A three-state model of the dipole moment μ_z of formaldehyde oxide, bounded by hand

Formaldehyde oxide, H₂COO, has a symmetric H₂C–O unit in the yz plane, with z pointing from C to O, and O′ turned about z by τ from the +y side. It has C–H = 1.09 Å, C–O = 1.26 Å, O–O′ = 1.32 Å, ∠HCO = 117°, ∠COO′ = 120° and τ = 0°. Take the Coulomb Hamiltonian Ĥ of 18 electrons (6 more are frozen) in 11 orbitals: 4a′² 5a′² 6a′² 7a′² 8a′² 1a″² 9a′² 10a′² 2a″² of Hartree–Fock (RHF) in cc-pVDZ, and the lowest 2 of the 5 virtual combinations closest to the STO-3G space. A is the dipole moment μ_z, Σqz over all charges q, about the centre of nuclear charge (in D).

Keep only the RHF determinant Φ and the normalized parts 1a″² → 3a″² of ĤΦ and 2a″ → 3a″ of AΦ. In that order, rounding defines a finite model. With rows separated by semicolons, the energy above Φ's, in 0.01 Eh, is
H = [0, 12, 0; 12, 105, 4; 0, 4, 33],
and A = −4.921 + 0.1B, with
B = [0, 0, 40; 0, 65, 0; 40, 0, 49].
Enclose ⟨B⟩ in the lowest eigenvector ψ of H, whose eigenvalue is E₀. Bounds are rounded outwards.

The bounds on s² and 2sΔ, and the second proof's energy U, are rounded up before they are used. Widths and the percentage come from the printed numbers.

Without its first row and column, H has Gershgorin discs that start at 105 − 4 = 101 and 33 − 4 = 29. By interlacing, its second eigenvalue is at least β = 29. The discs of B give −40 ≤ B ≤ 89. A trial vector with mean energy U and variance σ² is within an angle of ψ whose sine s obeys s² ≤ σ²/(σ² + (β − U)²). If B has mean b and variance Δ² in it, splitting ψ along and across it gives b − 2sΔ − s²(b + 40) ≤ ⟨B⟩ ≤ b + 2sΔ + s²(89 − b).

Φ itself has U = b = 0, σ² = 12² = 144 and Δ² = 40² = 1600. So s² ≤ 144/(144 + 29²) ≈ 0.147, 2sΔ ≤ 30.7, and ⟨B⟩ lies in [−37, 44].

First-order perturbation theory gives (1, −12/105, 0/33), and 20 times that rounds to v = (20, −2, 0). Then v·v = 404, Hv = (−24, 30, −8) and Bv = (0, −130, 800), so U = −540/404 ≈ −1.33663, σ² = 1540/404 − U² ≈ 2.0253, b = 260/404 ≈ 0.644 and Δ² = 656900/404 − b² ≈ 1626. So s² ≤ 2.0253/(2.0253 + 30.337²) ≈ 0.00220, 2sΔ ≤ 3.79, and ⟨B⟩ lies in [−3.3, 4.7].

Correcting each entry but the first by its residual over H_ii − U gives (20, −2 − 27.3/106.3, 8/34.3), and 5 times that rounds to v = (100, −11, 1). Then v·v = 10122, Hv = (−132, 49, −11) and Bv = (40, −715, 4049), so U = −13750/10122 ≈ −1.358427, σ² = 19946/10122 − U² ≈ 0.12523, b = 15914/10122 ≈ 1.572 and Δ² = 16907226/10122 − b² ≈ 1668. So s² ≤ 0.12523/(0.12523 + 30.358²) ≈ 0.000136, 2sΔ ≤ 0.953, and ⟨B⟩ lies in [0.6, 2.6].

Correcting each entry but the first by its residual over H_ii − U gives (100, −11 − 34.1/106.4, 1 + 9.6/34.4), and 5 times that rounds to v = (500, −57, 6). Then v·v = 253285, Hv = (−684, 39, −30) and Bv = (240, −3705, 20294), so U = −344403/253285 ≈ −1.35974495, σ² = 470277/253285 − U² ≈ 0.0078045, b = 452949/253285 ≈ 1.788 and Δ² = 425631061/253285 − b² ≈ 1677. So s² ≤ 0.0078045/(0.0078045 + 30.36²) ≈ 8.47×10⁻⁶, 2sΔ ≤ 0.239, and ⟨B⟩ lies in [1.54, 2.03].

A second proof needs no gap. If H + λB − L is positive, its mean in ψ gives λ⟨B⟩ ≥ L − E₀ ≥ L − U, with U = −1.35974 from the last v. Each L is just under the lowest eigenvalue of H + λB, found numerically, at the best of 12 round λ of each sign. For λ = 0.002 and L = −1.3563 that matrix is [1.3563, 12, 0.08; 12, 106.4863, 4; 0.08, 4, 34.4543]. Eliminating from the last row up, exactly but shown rounded, leaves [1.356114, 11.990712; 11.990712, 106.021917], and finally 1.356114 − 11.990712²/106.021917 ≈ 6×10⁻⁶. All pivots are positive, so ⟨B⟩ ≥ (−1.3563 + 1.35974)/0.002 = 1.72.

For λ = −0.002 and L = −1.3638 that matrix is [1.3638, 12, −0.08; 12, 106.2338, 4; −0.08, 4, 34.2658]. Eliminating from the last row up, exactly but shown rounded, leaves [1.363613, 12.009339; 12.009339, 105.766862], and finally 1.363613 − 12.009339²/105.766862 ≈ 8×10⁻⁶. All pivots are positive, so ⟨B⟩ ≤ (−1.3638 + 1.35974)/(−0.002) = 2.03.

The second proof's interval is 1.6 times narrower than the first proof's best. Together they put ⟨B⟩ in [1.72, 2.03], and this model's ⟨A⟩ in [−4.749, −4.718] D. Diagonalization (uncertified) gives E₀ = −1.35985, a second eigenvalue of 32.8 against β = 29, and ⟨B⟩ = 1.874, of whose size the width is 17%. With all ¹A′ states of these orbitals, ⟨A⟩ would be −3.86; the bounds cover neither the truncation nor the rounding.